An exotic atom with one τ⁻, one p̄, one π⁻ and two μ⁻ around a charge 5

One τ⁻, one p̄, one π⁻ and two μ⁻, with masses rounded to 17, 9, 4/3 and 1, move in the continuum around a fixed point charge, with Coulomb forces alone: H = Σ (pᵢ²/(2mᵢ) − 5/rᵢ) + Σ 1/rᵢⱼ. The μ⁻ are spin-½ fermions. Bound the lowest energy E.

Final and intermediate bounds are rounded outwards (lower ones down, upper ones up). Gaps come from the printed bounds.

1. No repulsion. The 1s orbitals have exponents 85, 45, 20/3 and 5 and energies −425/2, −225/2, −50/3 and −25/2, so E ≥ −425/2 − 225/2 − 50/3 − 2·(25/2) = −1100/3 ≥ −366.67.

2. Pair projections. By Cauchy–Schwarz, 1/rᵢⱼ is at least 1/⟨rᵢⱼ⟩ times the projector on both being in 1s. For 1s exponents a and b, ⟨r⟩ = 3/(2a) + 3/(2b) − (3a² + 7ab + 3b²)/(2(a + b)³). With lengths in units of 1/5:
τ⁻p̄: ⟨r⟩ = 3/34 + 3/18 − (3·17² + 7·17·9 + 3·9²)/(2·26³) ≤ 0.1929, and 5/0.1929 ≥ 25.920
τ⁻π⁻: ⟨r⟩ = 3/34 + 3/(8/3) − (3·17² + 7·17·(4/3) + 3·(4/3)²)/(2·(55/3)³) ≤ 1.130, and 5/1.130 ≥ 4.424
τ⁻μ⁻: ⟨r⟩ = 3/34 + 3/2 − (3·17² + 7·17 + 3·1²)/(2·18³) ≤ 1.504, and 5/1.504 ≥ 3.324
p̄π⁻: ⟨r⟩ = 3/18 + 3/(8/3) − (3·9² + 7·9·(4/3) + 3·(4/3)²)/(2·(31/3)³) ≤ 1.142, and 5/1.142 ≥ 4.378
p̄μ⁻: ⟨r⟩ = 3/18 + 3/2 − (3·9² + 7·9 + 3·1²)/(2·10³) ≤ 1.513, and 5/1.513 ≥ 3.304
π⁻μ⁻: ⟨r⟩ = 3/(8/3) + 3/2 − (3·(4/3)² + 7·(4/3) + 3·1²)/(2·(7/3)³) ≤ 1.930, and 5/1.930 ≥ 2.590
μ⁻μ⁻: ⟨r⟩ = 35/16 ≤ 2.188, and 5/2.188 ≥ 2.285
Leaving 1s costs at least 159.37 for τ⁻, 84.37 for p̄, 12.5 for π⁻ and 9.37 for μ⁻. The projectors commute, so it's enough to list the extra energy by how many of each species stay in 1s:
(1, 1, 1, 2): 25.920 + 4.424 + 2·3.324 + 4.378 + 2·3.304 + 2·2.590 + 2.285 = 55.443
(1, 1, 1, 1): 9.37 + 25.920 + 4.424 + 3.324 + 4.378 + 3.304 + 2.590 = 53.31
(1, 1, 1, 0): 2·9.37 + 25.920 + 4.424 + 4.378 = 53.462
(1, 1, 0, 2): 12.5 + 25.920 + 2·3.324 + 2·3.304 + 2.285 = 53.961
(1, 1, 0, 1): 12.5 + 9.37 + 25.920 + 3.324 + 3.304 = 54.418
(1, 1, 0, 0): 12.5 + 2·9.37 + 25.920 = 57.16
(1, 0, 1, 2): 84.37 + 4.424 + 2·3.324 + 2·2.590 + 2.285 = 102.907
(0, 1, 1, 2): 159.37 + 4.378 + 2·3.304 + 2·2.590 + 2.285 = 177.821
In all other cases the excitations alone cost more than the first row. The least is at (1, 1, 1, 1), so E ≥ −1100/3 + 53.31 = −94007/300 ≥ −313.36.

3. A trial state. The orbital e^(−ar) has ⟨p²⟩ = a² and ⟨1/r⟩ = a, and repels e^(−br) by ab(a² + 3ab + b²)/(a + b)³. Use e^(−83r) for τ⁻, e^(−40r) for p̄, e^(−4r) for π⁻ and e^(−2r) for μ⁻, with opposite spins for the two μ⁻.
τ⁻: 83²/34 − 5·83 ≤ −212.38
p̄: 40²/18 − 5·40 ≤ −111.11
π⁻: 4²/(8/3) − 5·4 = −14
μ⁻: 2²/2 − 5·2 = −8
τ⁻p̄: ⟨1/r⟩ = 83·40·(83² + 3·83·40 + 40²)/123³ ≤ 32.916
τ⁻π⁻: ⟨1/r⟩ = 83·4·(83² + 3·83·4 + 4²)/87³ ≤ 3.984
τ⁻μ⁻: ⟨1/r⟩ = 83·2·(83² + 3·83·2 + 2²)/85³ ≤ 1.998
p̄π⁻: ⟨1/r⟩ = 40·4·(40² + 3·40·4 + 4²)/44³ ≤ 3.937
p̄μ⁻: ⟨1/r⟩ = 40·2·(40² + 3·40·2 + 2²)/42³ ≤ 1.992
π⁻μ⁻: ⟨1/r⟩ = 4·2·(4² + 3·4·2 + 2²)/6³ ≤ 1.630
μ⁻μ⁻: ⟨1/r⟩ = 5·2/8 = 1.25
E ≤ −212.38 − 111.11 − 14 − 2·8 + 32.916 + 3.984 + 2·1.998 + 3.937 + 2·1.992 + 2·1.630 + 1.25 ≤ −300.16.

Result: −313.36 ≤ E ≤ −300.16. The gap is 19.8% of the trial energy's rise above step 1, 66.51. The trial orbitals correspond to charges of about 4.88 for τ⁻, 4.44 for p̄, 3.00 for π⁻ and 2.00 for μ⁻. Step 2 is limited by the escape of one μ⁻ from 1s, which saves 2.133 against (1, 1, 1, 2).

Second case. One τ⁻, one p̄, one π⁻ and two μ⁻, with masses rounded to 17, 9, 4/3 and 1, move in the continuum around a fixed point charge, with Coulomb forces alone: H = Σ (pᵢ²/(2mᵢ) − 12/rᵢ) + Σ 1/rᵢⱼ.

1. No repulsion. The 1s orbitals have exponents 204, 108, 16 and 12 and energies −1224, −648, −96 and −72, so E ≥ −1224 − 648 − 96 − 2·72 = −2112.

2. Pair projections. With lengths in units of 1/12:
τ⁻p̄: ⟨r⟩ = 3/34 + 3/18 − (3·17² + 7·17·9 + 3·9²)/(2·26³) ≤ 0.1929, and 12/0.1929 ≥ 62.20
τ⁻π⁻: ⟨r⟩ = 3/34 + 3/(8/3) − (3·17² + 7·17·(4/3) + 3·(4/3)²)/(2·(55/3)³) ≤ 1.130, and 12/1.130 ≥ 10.61
τ⁻μ⁻: ⟨r⟩ = 3/34 + 3/2 − (3·17² + 7·17 + 3·1²)/(2·18³) ≤ 1.504, and 12/1.504 ≥ 7.97
p̄π⁻: ⟨r⟩ = 3/18 + 3/(8/3) − (3·9² + 7·9·(4/3) + 3·(4/3)²)/(2·(31/3)³) ≤ 1.142, and 12/1.142 ≥ 10.50
p̄μ⁻: ⟨r⟩ = 3/18 + 3/2 − (3·9² + 7·9 + 3·1²)/(2·10³) ≤ 1.513, and 12/1.513 ≥ 7.93
π⁻μ⁻: ⟨r⟩ = 3/(8/3) + 3/2 − (3·(4/3)² + 7·(4/3) + 3·1²)/(2·(7/3)³) ≤ 1.930, and 12/1.930 ≥ 6.21
μ⁻μ⁻: ⟨r⟩ = 35/16 ≤ 2.188, and 12/2.188 ≥ 5.48
Leaving 1s costs at least 918 for τ⁻, 486 for p̄, 72 for π⁻ and 54 for μ⁻.
(1, 1, 1, 2): 62.20 + 10.61 + 2·7.97 + 10.50 + 2·7.93 + 2·6.21 + 5.48 = 133.01
(1, 1, 1, 1): 54 + 62.20 + 10.61 + 7.97 + 10.50 + 7.93 + 6.21 = 159.42
(1, 1, 1, 0): 2·54 + 62.20 + 10.61 + 10.50 = 191.31
(1, 1, 0, 2): 72 + 62.20 + 2·7.97 + 2·7.93 + 5.48 = 171.48
(1, 1, 0, 1): 72 + 54 + 62.20 + 7.97 + 7.93 = 204.1
(1, 0, 1, 2): 486 + 10.61 + 2·7.97 + 2·6.21 + 5.48 = 530.45
(0, 1, 1, 2): 918 + 10.50 + 2·7.93 + 2·6.21 + 5.48 = 962.26
In all other cases the excitations alone cost more than the first row. The least is at (1, 1, 1, 2), so E ≥ −2112 + 133.01 ≥ −1979.0.

3. A trial state. Use e^(−202r) for τ⁻, e^(−103r) for p̄, e^(−13r) for π⁻ and e^(−9r) for μ⁻, with opposite spins for the two μ⁻.
τ⁻: 202²/34 − 12·202 ≤ −1223.8
p̄: 103²/18 − 12·103 ≤ −646.6
π⁻: 13²/(8/3) − 12·13 ≤ −92.6
μ⁻: 9²/2 − 12·9 = −67.5
τ⁻p̄: ⟨1/r⟩ = 202·103·(202² + 3·202·103 + 103²)/305³ ≤ 83.48
τ⁻π⁻: ⟨1/r⟩ = 202·13·(202² + 3·202·13 + 13²)/215³ ≤ 12.91
τ⁻μ⁻: ⟨1/r⟩ = 202·9·(202² + 3·202·9 + 9²)/211³ ≤ 8.97
p̄π⁻: ⟨1/r⟩ = 103·13·(103² + 3·103·13 + 13²)/116³ ≤ 12.70
p̄μ⁻: ⟨1/r⟩ = 103·9·(103² + 3·103·9 + 9²)/112³ ≤ 8.89
π⁻μ⁻: ⟨1/r⟩ = 13·9·(13² + 3·13·9 + 9²)/22³ ≤ 6.61
μ⁻μ⁻: ⟨1/r⟩ = 5·9/8 ≤ 5.63
E ≤ −1223.8 − 646.6 − 92.6 − 2·67.5 + 83.48 + 12.91 + 2·8.97 + 12.70 + 2·8.89 + 2·6.61 + 5.63 ≤ −1934.3.

Result: −1979.0 ≤ E ≤ −1934.3. The gap is 25.2% of the trial energy's rise above step 1, 177.7. The trial orbitals correspond to charges of about 11.9 for τ⁻, 11.4 for p̄, 9.75 for π⁻ and 9.00 for μ⁻.

Third case. One τ⁻, one p̄, one π⁻ and two μ⁻, with masses rounded to 17, 9, 4/3 and 1, move in the continuum around a fixed point charge, with Coulomb forces alone: H = Σ (pᵢ²/(2mᵢ) − 30/rᵢ) + Σ 1/rᵢⱼ.

1. No repulsion. The 1s orbitals have exponents 510, 270, 40 and 30 and energies −7650, −4050, −600 and −450, so E ≥ −7650 − 4050 − 600 − 2·450 = −13200.

2. Pair projections. With lengths in units of 1/30:
τ⁻p̄: ⟨r⟩ = 3/34 + 3/18 − (3·17² + 7·17·9 + 3·9²)/(2·26³) ≤ 0.1929, and 30/0.1929 ≥ 155.52
τ⁻π⁻: ⟨r⟩ = 3/34 + 3/(8/3) − (3·17² + 7·17·(4/3) + 3·(4/3)²)/(2·(55/3)³) ≤ 1.130, and 30/1.130 ≥ 26.54
τ⁻μ⁻: ⟨r⟩ = 3/34 + 3/2 − (3·17² + 7·17 + 3·1²)/(2·18³) ≤ 1.504, and 30/1.504 ≥ 19.94
p̄π⁻: ⟨r⟩ = 3/18 + 3/(8/3) − (3·9² + 7·9·(4/3) + 3·(4/3)²)/(2·(31/3)³) ≤ 1.142, and 30/1.142 ≥ 26.26
p̄μ⁻: ⟨r⟩ = 3/18 + 3/2 − (3·9² + 7·9 + 3·1²)/(2·10³) ≤ 1.513, and 30/1.513 ≥ 19.82
π⁻μ⁻: ⟨r⟩ = 3/(8/3) + 3/2 − (3·(4/3)² + 7·(4/3) + 3·1²)/(2·(7/3)³) ≤ 1.930, and 30/1.930 ≥ 15.54
μ⁻μ⁻: ⟨r⟩ = 35/16 ≤ 2.188, and 30/2.188 ≥ 13.71
Leaving 1s costs at least 5737.5 for τ⁻, 3037.5 for p̄, 450 for π⁻ and 337.5 for μ⁻.
(1, 1, 1, 2): 155.52 + 26.54 + 2·19.94 + 26.26 + 2·19.82 + 2·15.54 + 13.71 = 332.63
(1, 1, 1, 1): 337.5 + 155.52 + 26.54 + 19.94 + 26.26 + 19.82 + 15.54 = 601.12
(1, 1, 0, 2): 450 + 155.52 + 2·19.94 + 2·19.82 + 13.71 = 698.75
(1, 0, 1, 2): 3037.5 + 26.54 + 2·19.94 + 2·15.54 + 13.71 = 3148.71
(0, 1, 1, 2): 5737.5 + 26.26 + 2·19.82 + 2·15.54 + 13.71 = 5848.19
In all other cases the excitations alone cost more than the first row. The least is at (1, 1, 1, 2), so E ≥ −13200 + 332.63 ≥ −12867.4.

3. A trial state. Use e^(−510r) for τ⁻, e^(−265r) for p̄, e^(−37r) for π⁻ and e^(−27r) for μ⁻, with opposite spins for the two μ⁻.
τ⁻: 510²/34 − 30·510 = −7650
p̄: 265²/18 − 30·265 ≤ −4048.6
π⁻: 37²/(8/3) − 30·37 ≤ −596.6
μ⁻: 27²/2 − 30·27 = −445.5
τ⁻p̄: ⟨1/r⟩ = 510·265·(510² + 3·510·265 + 265²)/775³ ≤ 213.63
τ⁻π⁻: ⟨1/r⟩ = 510·37·(510² + 3·510·37 + 37²)/547³ ≤ 36.68
τ⁻μ⁻: ⟨1/r⟩ = 510·27·(510² + 3·510·27 + 27²)/537³ ≤ 26.87
p̄π⁻: ⟨1/r⟩ = 265·37·(265² + 3·265·37 + 37²)/302³ ≤ 35.96
p̄μ⁻: ⟨1/r⟩ = 265·27·(265² + 3·265·27 + 27²)/292³ ≤ 26.56
π⁻μ⁻: ⟨1/r⟩ = 37·27·(37² + 3·37·27 + 27²)/64³ ≤ 19.42
μ⁻μ⁻: ⟨1/r⟩ = 5·27/8 ≤ 16.88
E ≤ −7650 − 4048.6 − 596.6 − 2·445.5 + 213.63 + 36.68 + 2·26.87 + 35.96 + 2·26.56 + 2·19.42 + 16.88 ≤ −12737.3.

Result: −12867.4 ≤ E ≤ −12737.3. The gap is 28.1% of the trial energy's rise above step 1, 462.7. The trial orbitals correspond to charges of about 30.0 for τ⁻, 29.4 for p̄, 27.8 for π⁻ and 27.0 for μ⁻. Each particle outside 1s adds at least 268 in step 2, where (1, 1, 1, 1) is the cheapest of all cases, so their mean number in the ground state is at most 130.1/268 ≤ 0.49.